The lowest S° level of four bosons on a centre of charge 7, from its neighbours in Z

Four identical spinless bosons of unit mass and charge −1 move around a fixed charge Z = 7. In the continuum and in atomic units, H = Σᵢ(pᵢ²/2 − 7/rᵢ) + Σᵢ<ⱼ 1/rᵢⱼ. The sector S° has L = 0 and odd parity, with multiplets at E₁ ≤ E₂ ≤ …. Separate calculations give lower bounds on E₁ for two other values of the attracting charge Z, and for each a trial state with kinetic energy at most T, ⟨Σ1/rᵢ⟩ at least A and repulsion at most B:
Z | E₁ ≥ | T | A | B
6 | −22.4716 | 22.4676 | 7.9343 | 2.6710
10 | −65.6040 | 65.5929 | 13.6283 | 5.0980
What do these prove about E₁ at Z = 7, with no new integrals?

Bounds are rounded outwards (lower ones down, upper ones up), with square roots rounded up and E₁/Z² down. Gaps come from the printed bounds.

E₁ is a minimum over states, so each row gives an upper bound T − 7A + B. Shrinking all lengths by s makes that s²T − s(7A − B), whose least value is −(7A − B)²/(4T).
From Z = 6: 7A − B = 52.8691, so E₁ ≤ −30.4015 as it stands, and E₁ ≤ −31.1019 at s ≈ 1.1766.
From Z = 10: 7A − B = 90.3001, so E₁ ≤ −24.7072 as it stands, and E₁ ≤ −31.0784 at s ≈ 0.6883.

Without repulsion the sector begins with 1s2p3p4p and 1s2p3d4d at −34.8785, so E₁ ≥ −(205/288)Z² ≥ −34.8785. Gaps below are measured from −31.1019, relative to the 3.7766 between these two.

1. In lengths 1/Z, H/Z² has a unit attracting charge and a positive repulsion of strength 1/Z. So E₁/Z² can only rise as Z falls, and E₁ ≥ (7/10)² × (−65.6040) ≥ −32.1460, a gap of 28%.
2. A minimum of linear functions of Z is concave, and lies above its chords. As 7 = (3/4)·6 + (1/4)·10, E₁ ≥ (3/4)(−22.4716) + (1/4)(−65.6040) ≥ −33.2547, a gap of 57%. Even −(205/288)Z² alone would lose (205/288) × 1 × 3 = 2.14 to this chord, against the 2.15 lost here.
3. Likewise E₁/Z² is concave in 1/Z. As 1/7 = (9/14)/6 + (5/14)/10, E₁ ≥ 49[(9/14)(−0.6242112) + (5/14)(−0.6560400)] ≥ −31.1434, a gap of 1.1%.
4. By the dilation above, √(−E₁) is a maximum of the linear functions (ZA − B)/(2√T), so it's convex in Z. Then √(−E₁) ≤ (3/4) × 4.740422 + (1/4) × 8.099630, and E₁ ≥ −31.1389, a gap of 0.98%.
5. Its slope never exceeds the limit √(205/288), so Z = 6 alone gives √(−E₁) ≤ 4.740422 + 1 × 0.843686, and E₁ ≥ −31.1823, a gap of 2.1%.

Thus −31.1389 ≤ E₁ ≤ −31.1019, by step 4. Uncertified, an interpolation of separate variational energies at Z = 4, 6, 10 and 18 gives E₁ ≈ −31.1137, and step 4 with those energies as inputs gives −31.1335. So of the gap of 0.0370, about 0.0118 is in the borrowed trial state, 0.0198 in the chord and 0.0054 in the given lower bounds.